Casimir inequalities for the spin-(½, 1) Heisenberg comb on a J₁–J₂ backbone

Each cell n ∈ ℤ has spins aₙ and bₙ of lengths ½ and 1 (ħ = 1), and

H = Σₙ [2 aₙ·aₙ₊₁ + 3 aₙ·bₙ + aₙ·aₙ₊₂].

Bound the ground-state energy per cell, e, in exact rationals by adding angular momenta.

Bounds and percentage ranges are rounded outwards (lower ends down, upper ends up), but a fraction's decimal after ≈ is rounded to the nearest. The gap and percentages come from the printed bounds.

Averaged over n, let x = ⟨aₙ·aₙ₊₁⟩, y = ⟨aₙ·bₙ⟩ and z = ⟨aₙ·aₙ₊₂⟩, so that e = 2x + 3y + z. A block here is two groups of spins, with one coupling inside each and one between them. The pairs in a group of total length A add up to [A(A + 1) − Σs(s + 1)]/2, and groups of lengths A ≥ B have a scalar product in [−B(A + 1), AB]. A block's lowest level, averaged over its images under the lattice's symmetries, is a linear inequality on the means, and a linear program combines these.

Single bonds give x ≥ −3/4, y ≥ −1 and z ≥ −3/4, so e ≥ −3/2 − 3 − 3/4 = −21/4 = −5.25.

Blocks of three spins:
- (a₁ + a₂ + a₃)² ≥ 3/4 (spin ½ or more) puts its three pairs' sum at or above (3/4 − 3×3/4)/2, so 2x + z ≥ −3/4 (the last optimum had −9/4).
Then e = (2x + z) + 3y ≥ −3/4 − 3 = −15/4 = −3.75. An optimal point is x = −1/4, y = −1, z = −1/4. Such blocks of four, five or six gain nothing in x, y and z alone.

Bring in the uncoupled p = ⟨aₙ·bₙ₊₁ + bₙ·aₙ₊₁⟩/2, which must cancel in the end:
- With a₁ + b₂ + a₃ of length 0, 1 or 2, 4 a₂·(a₁ + b₂ + a₃) + a₁·b₂ + a₁·a₃ + b₂·a₃ is at least 0 − 7/4 = −7/4, −4 − 3/4 = −19/4 or −6 + 5/4 = −19/4, so 8x + 4y + z + 2p ≥ −19/4.
- a₁·(b₁ + a₃) ≥ −½×(3/2 + 1), so y + z ≥ −5/4.
- With a₁ + a₃ of length 0 or 1, −b₂·(a₁ + a₃) + a₁·a₃ is at least 0 − 3/4 = −3/4 or −1 + 1/4 = −3/4, so z − 2p ≥ −3/4.
Then e = (1/4)(8x + 4y + z + 2p) + (3/2)y + (1/2)(y + z) + (1/4)(z − 2p) ≥ −19/16 − 3/2 − 5/8 − 3/16 = −7/2 = −3.5. An optimal point is x = −1/8, y = −1, z = −1/4, p = 1/4.

Bring in the uncoupled q = ⟨aₙ·bₙ₊₂ + bₙ·aₙ₊₂⟩/2, which must cancel in the end:
- With b₁ + a₂ + a₃ of length 0, 1 or 2, 4 a₁·(b₁ + a₂ + a₃) + b₁·a₂ + b₁·a₃ + a₂·a₃ is at least 0 − 7/4 = −7/4, −4 − 3/4 = −19/4 or −6 + 5/4 = −19/4, so 5x + 4y + 4z + p + q ≥ −19/4.
- With a₂ + a₃ of length 0 or 1, −b₁·(a₂ + a₃) + a₂·a₃ is at least 0 − 3/4 = −3/4 or −1 + 1/4 = −3/4, so x − p − q ≥ −3/4.
Then e = (1/10)(8x + 4y + z + 2p) + (1/5)(5x + 4y + 4z + p + q) + (1/5)(x − p − q) + (9/5)y + (1/10)(z − 2p) ≥ −19/40 − 19/20 − 3/20 − 9/5 − 3/40 = −69/20 = −3.45. An optimal point is x = −3/20, y = −1, z = −3/20, p = 3/10, q = 3/10.

All two-group blocks of up to six among nine consecutive spins (ordered a₁, b₁, a₂, …), with 13 unknowns, stay at −69/20. The uncoupled p and q were picked with hindsight, by trying subsets of the means in this program's certificate.

From above, take products of blocks in which two groups at full length are coupled to their least total spin. The projection theorem gives the moments, and a bond between blocks has their product. Periods of 1, 2, 3 and 4 cells were searched.
- Single spins, repeated every two cells: point a₁, b₂ up and b₁, a₂ down. Then x = −1/4, y = −1/2 and z = 1/4, so e ≤ −7/4 = −1.75.
- Pairs, repeated every two cells: couple b₁ with a₁ to total spin ½, pointing up, so that ⟨a₁·b₁⟩ = −1, ⟨bᶻ₁⟩ = 2/3 and ⟨aᶻ₁⟩ = −1/6; likewise b₂ with a₂, pointing down. Then x = −1/36, y = −1 and z = 1/36, so e ≤ −109/36 ≈ −3.0278.
- Up to five spins: nothing lower was found.

Numerically, locally translation-invariant density matrices on 9 spins certify e ≥ −3.1870 (2 s for the best cluster tried), and a matrix-product state of bond dimension 32 certifies e ≤ −3.1812 (2 s). The gap between the rational bounds −69/20 and −109/36 is 0.422, about 13% of |e| ≈ 3.1812. By the numerical bounds, the rational lower bound's own error is 62 to 64% of that gap.

The matrix-product state has x = −0.1239, y = −0.9706, z = −0.0215, p = 0.2456 and q = 0.0208 (uncertified). Its excess over −69/20 is the sum of each inequality's slack times its multiplier:

inequality | slack | multiplier | product
8x + 4y + z + 2p ≥ −19/4 | 0.3461 | 1/10 | 0.0346
5x + 4y + 4z + p + q ≥ −19/4 | 0.4285 | 1/5 | 0.0857
x − p − q ≥ −3/4 | 0.3597 | 1/5 | 0.0719
y ≥ −1 | 0.0294 | 9/5 | 0.0529
z − 2p ≥ −3/4 | 0.2373 | 1/10 | 0.0237

These products, from the rounded means, add up to 0.2688.

With coupling J on the z bonds, e = 2x + 3y + Jz. Keep to coupled pairs. Other blocks then matter too:
- a₁·(b₁ + a₂) ≥ −½×(3/2 + 1), so x + y ≥ −5/4.
- a₃·(a₁ + b₃ + a₅) ≥ −½×(2 + 1), so y + 2z ≥ −3/2.
- a₃·(a₁ + a₅) ≥ −½×(1 + 1), so z ≥ −1/2.

J | optimal x, y, z | e ≥
0 to 7 | −1/4, −1, −1/4 | −7/2 − (1/4)J
7 to 12 | −1/8, −1/2, −1/2 | −7/4 − (1/2)J